A ferromagnet with one antiferromagnetic bond on a graph of six sites and eleven bonds

For spins ½, Dᵢⱼ = 1/4 − Sᵢ·Sⱼ projects a pair on its singlet. Up to which K is the polarized state, of energy 0, a ground state?
  (a) H = 2D₁₂ + 2D₁₃ + 2D₁₄ + 4D₁₅ + D₂₅ + D₃₅ + 2D₃₆ + D₄₅ + 2D₄₆ + 4D₅₆ − K·D₂₆
  (b) H = D₁₂ + D₁₃ + D₁₄ + D₁₅ + 4D₂₅ + 4D₂₆ + 4D₃₆ + 4D₄₅ + 4D₄₆ + 4D₅₆ − K·D₃₅
  (c) H = D₁₂ + D₁₃ + D₁₄ + D₁₅ + D₂₅ + D₂₆ + D₃₅ + D₃₆ + D₄₅ + D₅₆ − K·D₄₆
  (d) H = 3D₁₂ + 3D₁₃ + 3D₁₄ + 3D₁₅ + 4D₂₅ + 3D₂₆ + 4D₃₅ + 3D₃₆ + 3D₄₆ + 3D₅₆ − K·D₄₅

Bounds are rounded outwards (lower ones down, upper ones up).

(a) By the octopus inequality of Caputo, Liggett and Richthammer, a star of positive couplings obeys Σᵢ JᵢDₖᵢ ≥ Σ JᵢJⱼDᵢⱼ/ΣJ, summed over the pairs of its ends, just as a star of conductances equals a mesh. Remove sites 3, 4, 1 and 5 in turn:
  2D₁₃ + D₃₅ + 2D₃₆ ≥ (2/5)D₁₅ + (4/5)D₁₆ + (2/5)D₅₆, making (22/5)D₁₅ and (22/5)D₅₆
  2D₁₄ + D₄₅ + 2D₄₆ ≥ (2/5)D₁₅ + (4/5)D₁₆ + (2/5)D₅₆, making (24/5)D₁₅, (8/5)D₁₆ and (24/5)D₅₆
  2D₁₂ + (24/5)D₁₅ + (8/5)D₁₆ ≥ (8/7)D₂₅ + (8/21)D₂₆ + (32/35)D₅₆, making (15/7)D₂₅ and (40/7)D₅₆
  (15/7)D₂₅ + (40/7)D₅₆ ≥ (120/77)D₂₆, making (64/33)D₂₆
So H ≥ (64/33 − K)D₂₆, whatever the number of flipped spins.

One flipped spin with amplitudes cᵢ has 2⟨ψ|Dᵢⱼ|ψ⟩ = (cᵢ − cⱼ)². Take the network's voltages, in reverse order: c₂ = 33, c₆ = 0,
  c₅ = (3c₂ + 8c₆)/11 = 9
  c₁ = (5c₂ + 12c₅ + 4c₆)/21 = 13
  c₄ = (2c₁ + c₅ + 2c₆)/5 = 7
  c₃ = (2c₁ + c₅ + 2c₆)/5 = 7
Then 2⟨ψ|H|ψ⟩ = 2·20² + 2·6² + 2·6² + 4·4² + 24² + 2² + 2·7² + 2² + 2·7² + 4·9² − 33²K = 2112 − 1089K. The threshold is exactly K = 64/33 ≈ 1.9394.

Subtracting the mean of c leaves this unchanged, and makes the squared norm 1437 − 69²/6 = 1287/2. At K = 2, then, the ground-state energy is at least 64/33 − 2 = −2/33 ≥ −0.0607 and at most (2112 − 2178)/(2·(1287/2)) = −2/39 ≤ −0.0512. Numerically (uncertified) it is −0.0514.

(b) Remove sites 2, 4, 1 and 6 in turn:
  D₁₂ + 4D₂₅ + 4D₂₆ ≥ (4/9)D₁₅ + (4/9)D₁₆ + (16/9)D₅₆, making (13/9)D₁₅ and (52/9)D₅₆
  D₁₄ + 4D₄₅ + 4D₄₆ ≥ (4/9)D₁₅ + (4/9)D₁₆ + (16/9)D₅₆, making (17/9)D₁₅, (8/9)D₁₆ and (68/9)D₅₆
  D₁₃ + (17/9)D₁₅ + (8/9)D₁₆ ≥ (1/2)D₃₅ + (4/17)D₃₆ + (4/9)D₅₆, making (72/17)D₃₆ and 8D₅₆
  (72/17)D₃₆ + 8D₅₆ ≥ (36/13)D₃₅, making (85/26)D₃₅
So H ≥ (85/26 − K)D₃₅.

The voltages are c₃ = 26, c₅ = 0,
  c₆ = (9c₃ + 17c₅)/26 = 9
  c₁ = (9c₃ + 17c₅ + 8c₆)/34 = 9
  c₄ = (c₁ + 4c₅ + 4c₆)/9 = 5
  c₂ = (c₁ + 4c₅ + 4c₆)/9 = 5
Then 2⟨ψ|H|ψ⟩ = 4² + 17² + 4² + 9² + 4·5² + 4·4² + 4·17² + 4·5² + 4·4² + 4·9² − 26²K = 2210 − 676K. The threshold is exactly K = 85/26 ≈ 3.2692.

The squared norm becomes 888 − 54²/6 = 402. At K = 4, then, the ground-state energy is at least 85/26 − 4 = −19/26 ≥ −0.7308 and at most (2210 − 2704)/(2·402) = −247/402 ≤ −0.6144. Numerically it is −0.623.

(c) Remove sites 2, 3, 1 and 5 in turn:
  D₁₂ + D₂₅ + D₂₆ ≥ (1/3)D₁₅ + (1/3)D₁₆ + (1/3)D₅₆, making (4/3)D₁₅ and (4/3)D₅₆
  D₁₃ + D₃₅ + D₃₆ ≥ (1/3)D₁₅ + (1/3)D₁₆ + (1/3)D₅₆, making (5/3)D₁₅, (2/3)D₁₆ and (5/3)D₅₆
  D₁₄ + (5/3)D₁₅ + (2/3)D₁₆ ≥ (1/2)D₄₅ + (1/5)D₄₆ + (1/3)D₅₆, making (3/2)D₄₅ and 2D₅₆
  (3/2)D₄₅ + 2D₅₆ ≥ (6/7)D₄₆, making (37/35)D₄₆
So H ≥ (37/35 − K)D₄₆.

The voltages are c₄ = 35, c₆ = 0,
  c₅ = (3c₄ + 4c₆)/7 = 15
  c₁ = (3c₄ + 5c₅ + 2c₆)/10 = 18
  c₃ = (c₁ + c₅ + c₆)/3 = 11
  c₂ = (c₁ + c₅ + c₆)/3 = 11
Then 2⟨ψ|H|ψ⟩ = 7² + 7² + 17² + 3² + 4² + 11² + 4² + 11² + 20² + 15² − 35²K = 1295 − 1225K. The threshold is exactly K = 37/35 ≈ 1.0571.

The squared norm becomes 2016 − 90²/6 = 666. At K = 2, then, the ground-state energy is at least 37/35 − 2 = −33/35 ≥ −0.9429 and at most (1295 − 2450)/(2·666) = −385/444 ≤ −0.8671. Numerically it is −0.888.

(d) Remove sites 2, 3, 1 and 6 in turn:
  3D₁₂ + 4D₂₅ + 3D₂₆ ≥ (6/5)D₁₅ + (9/10)D₁₆ + (6/5)D₅₆, making (21/5)D₁₅ and (21/5)D₅₆
  3D₁₃ + 4D₃₅ + 3D₃₆ ≥ (6/5)D₁₅ + (9/10)D₁₆ + (6/5)D₅₆, making (27/5)D₁₅, (9/5)D₁₆ and (27/5)D₅₆
  3D₁₄ + (27/5)D₁₅ + (9/5)D₁₆ ≥ (27/17)D₄₅ + (9/17)D₄₆ + (81/85)D₅₆, making (60/17)D₄₆ and (108/17)D₅₆
  (60/17)D₄₆ + (108/17)D₅₆ ≥ (270/119)D₄₅, making (27/7)D₄₅
So H ≥ (27/7 − K)D₄₅.

The voltages are c₄ = 14, c₅ = 0,
  c₆ = (5c₄ + 9c₅)/14 = 5
  c₁ = (5c₄ + 9c₅ + 3c₆)/17 = 5
  c₃ = (3c₁ + 4c₅ + 3c₆)/10 = 3
  c₂ = (3c₁ + 4c₅ + 3c₆)/10 = 3
Then 2⟨ψ|H|ψ⟩ = 3·2² + 3·2² + 3·9² + 3·5² + 4·3² + 3·2² + 4·3² + 3·2² + 3·9² + 3·5² − 14²K = 756 − 196K. The threshold is exactly K = 27/7 ≈ 3.8571.

The squared norm becomes 264 − 30²/6 = 114. At K = 4, then, the ground-state energy is at least 27/7 − 4 = −1/7 ≥ −0.1429 and at most (756 − 784)/(2·114) = −7/57 ≤ −0.1228. Numerically it is −0.123.